Lowest energy at 6 flux quanta per cell in a hexagonal lattice with plane group p6

A spinless charge in the infinite plane has H = (−i∇ − A)² + V, with

V = 0.3 C₁ + 0.2 C₂
C₁ = cos(3x − y) + cos(2x − 3y) + cos(x + 2y)
C₂ = cos(3x − 2y) + cos(2x + y) + cos(x − 3y)

The coordinates are the phases bᵢ·r of the cell's reciprocal basis, so ∇² = ∂x² + ∂x∂y + ∂y², with energies in units of ħ²b₁²/2m. Reciprocal vectors G = (h, j) have integer entries, and |G|² = h² + hj + j². Lengths are in units of 1/b₁. The field B = curl A is uniform, and B times the cell's area is 2π × 6. Bound the bottom E₀ of the spectrum.

Bounds are rounded outwards (lower ones down, upper ones up) unless marked ≈, and the factors exp(−X/2) and √(1 − exp(−X)) below are rounded up. Percentages come from the printed numbers.

The cell's area is 4π²/√0.75, so B ≈ 0.82699, and without V the Landau levels are (2n + 1)B. Term by term V ≥ −(0.3×3 + 0.2×3) = −1.5, and subdividing the cell proves V ≥ v = −0.751. Hence E₀ ≥ B + v ≥ 0.075. By the diamagnetic inequality, E₀ is also at least its value with no field, which plane waves put above −0.027. To mix the two, let K = (−i∇ − A)² ≥ B and write H = 0.8K + (0.2K + V). The bracket is at least the bottom of −0.2∇² + V, which plane waves put above −0.121. So E₀ ≥ 0.8B − 0.121 ≥ 0.540, better than either.

Let P project on the lowest Landau level. It turns a wave exp(iG·r) into exp(−X/2) times a unitary, with X = |G|²/2B. These are the waves of V and V²:

wave | G² | sum of coefficients' sizes ≤ | X | exp(−X/2) ≤
C₁ | 7 | 3 | 4.23 | 0.121
C₂ | 7 | 3 | 4.23 | 0.121
C₃ = cos x + cos y + cos(x − y) | 1 | 3 | 0.6046 | 0.740
C₄ = cos(2x − y) + cos(x − 2y) + cos(x + y) | 3 | 3 | 1.814 | 0.404
C₅ = cos(4x − 2y) + cos(2x − 4y) + cos(2x + 2y) | 12 | 3 | 7.26 | 0.027
C₆ = cos 4x + cos 4y + cos(4x − 4y) | 16 | 3 | 9.67 | 0.008
C₇ = cos(5x − y) + cos(4x − 5y) + cos(x + 4y) | 21 | 3 | 12.7 | 0.002
C₈ = cos(5x − 4y) + cos(4x + y) + cos(x − 5y) | 21 | 3 | 12.7 | 0.002
C₉ = cos 5x + cos 5y + cos(5x − 5y) | 25 | 3 | 15.1 | 0.001
C₁₀ = cos(6x − 3y) + cos(3x − 6y) + cos(3x + 3y) | 27 | 3 | 16.3 | 0.001
C₁₁ = cos(6x − 2y) + cos(4x − 6y) + cos(2x + 4y) | 28 | 3 | 16.9 | 0.001
C₁₂ = cos(6x − 4y) + cos(4x + 2y) + cos(2x − 6y) | 28 | 3 | 16.9 | 0.001

So ‖PVP‖ ≤ 0.9×0.121 + 0.6×0.121 = 0.1815. Each wave leaks out of the level with amplitude √(1 − exp(−X)), so the squared coupling to higher levels is at most (0.9×0.993 + 0.6×0.993)² ≤ 2.219. It's also at most ‖PV²P‖, and
V² = 0.195 + 0.09 C₁ + 0.04 C₂ + 0.06 C₃ + 0.06 C₄ + 0.06 C₅ + 0.06 C₆ + 0.04 C₇ + 0.09 C₈ + 0.06 C₉ + 0.06 C₁₀ + 0.045 C₁₁ + 0.02 C₁₂
makes that at most 0.195 + 0.27×0.121 + 0.12×0.121 + 0.18×0.74 + 0.18×0.404 + 0.18×0.027 + 0.18×0.008 + 0.12×0.002 + 0.27×0.002 + 0.18×0.001 + 0.18×0.001 + 0.135×0.001 + 0.06×0.001 ≤ 0.456. The two blocks of H are at least B − 0.1815 ≥ 0.6454 and 3B + v ≥ 1.7299. The 2×2 matrix with that diagonal and squared coupling 0.456 gives E₀ ≥ 0.321, which is no improvement. From above, the level's Gaussian state damps each wave by exp(−X). Centred at (2/3, 4/3)π, where C₁ ≈ −1.50 and C₂ ≈ −1.50, it gives E₀ ≤ 0.817.

The unitaries for (1, 0) and (0, 1) commute up to exp(±2πi × 1/6), so they reduce to 6×6 clock and shift matrices, times phases exp(iθ₁) and exp(iθ₂). Now let P keep N levels. At each θ, Ritz's method gives an upper bound. Any E < (2N + 1)B + v is a lower one if no eigenvalue falls below it on subtracting [PV²P − (PVP)²]/[(2N + 1)B + v − E] (Schur). The best state's energy is stationary in θ, so a grid of half-spacing δ misses it by at most ½Σ|V(G)|(|h| + |j|)²δ² ≈ 12.5δ², an allowance that the lower bounds include.

N | (2N + 1)B + v | E₀ ≥ | E₀ ≤ | width/(B − E₀) | allowance for θ | time
1 | 1.73 | 0.560 | 0.733 | 140% | 0.0012 | 1.8 s
2 | 3.38 | 0.667 | 0.720 | 43% | 0.0012 | 2.7 s
4 | 6.69 | 0.693 | 0.715 | 18% | 0.0012 | 4.4 s
8 | 13.31 | 0.7019 | 0.7044 | 2.0% | 0.0012 | 9.8 s
14 | 23.23 | 0.7020 | 0.7033 | 1.1% | 0.0012 | 17 s

So 0.7020 ≤ E₀ ≤ 0.7033, and the lattice lowers the energy by between 0.1236 and 0.1250. The table's percentages take B − E₀ as 0.1236. The lowest level's upper bound alone finds 76% of the proved 0.1236. At other fields:

flux quanta | B | E₀ | B − E₀
0 | 0 | [−0.027, −0.026] | [0.026, 0.027]
3 | 0.4135 | [0.366, 0.372] | [0.041, 0.048]
6 | 0.82699 | [0.7020, 0.7033] | [0.1236, 0.1250]
12 | 1.65399 | [1.425, 1.426] | [0.227, 0.229]